The second heavy-hole miniband of a GaAs/AlGaAs superlattice with eight layers in 9.6 nm

At zero in-plane momentum, a heavy hole's envelope u(z) has H = −(d/dz) p (d/dz) + V, with p = (38.1/m) meV nm² for a relative mass m. These model layers repeat without end:

layer | material | d (nm) | V (meV) | m
1 | Al0.4Ga0.6As | 1 | 200 | 0.39
2 | GaAs | 2 | 0 | 0.35
3 | Al0.4Ga0.6As | 0.5 | 200 | 0.39
4 | GaAs | 1.2 | 0 | 0.35
5 | Al0.4Ga0.6As | 1.2 | 200 | 0.39
6 | GaAs | 2 | 0 | 0.35
7 | Al0.4Ga0.6As | 0.5 | 200 | 0.39
8 | GaAs | 1.2 | 0 | 0.35

Enclose miniband 2 for all Bloch vectors, in meV.

All bounds are rounded outwards (lower ones down, upper ones up). Widths, gaps and percentages come from the printed bounds.

A free (Neumann) cut lets u jump, so it can only lower the levels. A hard (Dirichlet) one forces u = 0, and can only raise them. Neither leaves any dependence on the Bloch vector. Cutting all eight interfaces leaves boxes with levels V + p(jπ/d)², from j = 0 if free and j = 1 if hard. Here p ≈ 97.69, 108.86, 97.69, 108.86, 97.69, 108.86, 97.69, 108.86 and pπ²/d² ≈ 964.2, 268.6, 3857, 746.1, 669.6, 268.6, 3857, 746.1. Rounded outwards, the free levels start 0, 0, 0 and the hard ones 269, 269, 747.

Cutting through the middles of layers 1, 3, 5 and 7 leaves four wells.

between layers | lowest free levels ≥ | lowest hard levels ≤
1 and 3 | 44.3, 238.3 | 142.7, 571.7
3 and 5 | 72.4 | 266.0
5 and 7 | 46.6, 236.0 | 136.2, 543.0
7 and 1 | 68.7 | 284.6

Sorted, these put miniband 2 in [46.6, 142.7] and miniband 3 above 68.7, which doesn't separate them.

Each level is certified by a count. A layer's solution with end values u and w gives ⟨H − E⟩ = a(u² + w²) − 2buw, where q = √(|E − V|/p), a = pq cot qd and b = pq/sin qd (hyperbolic if E < V). Adding these forms gives an exact Schur complement, a cyclic matrix in which neighbouring interfaces couple by −b (the last by +b if u is antiperiodic). So the levels below E number Σ ⌊qd/π⌋, over layers with E > V, plus that matrix's negative pivots (Wittrick–Williams).

By Floquet theory the bottom of miniband 2 is the second antiperiodic level. At E = 64.5, with p and q unrounded in the later columns:

layer | E − V | q | qd | a | b
1 | −135.5 | 1.1777 | 1.178 | 139.167 | 78.295
2 | 64.5 | 0.7698 | 1.540 | 2.623 | 83.834
3 | −135.5 | 1.1777 | 0.589 | 217.463 | 184.534
4 | 64.5 | 0.7698 | 0.924 | 63.316 | 105.025
5 | −135.5 | 1.1777 | 1.413 | 129.538 | 59.521
6 | 64.5 | 0.7698 | 1.540 | 2.623 | 83.834
7 | −135.5 | 1.1777 | 0.589 | 217.463 | 184.534
8 | 64.5 | 0.7698 | 0.924 | 63.316 | 105.025

From the interface before layer 1, the diagonal is 202.483, 141.790, 220.086, 280.779, 192.854, 132.161, 220.086, 280.779 and the corner entry 105.025. These rounded entries have pivots 202, 112, 157, 64.0, 20.4, −41.3, 390, 1.1, of the same signs as the exact ones, so the count is 0 + 1 = 1 and the bottom is above 64.5.

The top of miniband 2 is the second periodic level. At E = 78.4:

layer | E − V | q | qd | a | b
1 | −121.6 | 1.1157 | 1.116 | 135.217 | 80.026
2 | 78.4 | 0.8487 | 1.697 | −11.750 | 93.126
3 | −121.6 | 1.1157 | 0.558 | 215.243 | 185.607
4 | 78.4 | 0.8487 | 1.018 | 56.947 | 108.524
5 | −121.6 | 1.1157 | 1.339 | 125.080 | 61.364
6 | 78.4 | 0.8487 | 1.697 | −11.750 | 93.126
7 | −121.6 | 1.1157 | 0.558 | 215.243 | 185.607
8 | 78.4 | 0.8487 | 1.018 | 56.947 | 108.524

From the interface before layer 1, the diagonal is 192.164, 123.467, 203.493, 272.190, 182.027, 113.330, 203.493, 272.190 and the corner entry −108.524. These rounded entries have pivots 192, 90.1, 107, −48.9, 423, 104, 120, −0.14, of the same signs as the exact ones, so the count is 0 + 2 = 2 and the top is below 78.4.

Bisecting on the same count gives the levels for each choice of cut:

cut at | bottom ≥ | top ≤ | excess over the last row's width | time
every interface | 0 | 269 | 1846% | –
every barrier | 46.6 | 142.7 | 595% | 0.4 s
middle of layer 1 only | 61.9 | 80.3 | 33% | 0.1 s on average
middle of layer 2 only | 61.7 | 118.9 | 314% | –
middle of layer 3 only | 64.5 | 104.0 | 186% | –
middle of layer 4 only | 64.4 | 84.8 | 48% | –
middle of layer 5 only | 64.4 | 79.9 | 12% | –
middle of layer 6 only | 64.5 | 118.7 | 292% | –
middle of layer 7 only | 61.7 | 105.3 | 215% | –
middle of layer 8 only | 61.8 | 84.5 | 64% | –
no cut | 64.57 | 78.39 | – | 90 ms

The free cut in layer 7 loses about 2.9 at the bottom. Adding γu² just after it and subtracting γu² just before it changes nothing in the uncut crystal, but makes the bound 63.29 at γ = −30, 64.57 at γ = −61 and 64.02 at γ = −120 meV nm. These γ are chosen from the uncut crystal's edge state, as about half, once and twice its p(du/dz)/u ≈ −60.5 there.

With no cut, the bottom is also at most 64.58 and the top at least 78.38, so the width lies in [13.80, 13.82]. Miniband 1 ends in [61.76, 61.77], so the gap below lies in [2.80, 2.82]. Miniband 3 starts in [124.88, 124.89], so the gap above lies in [46.49, 46.51].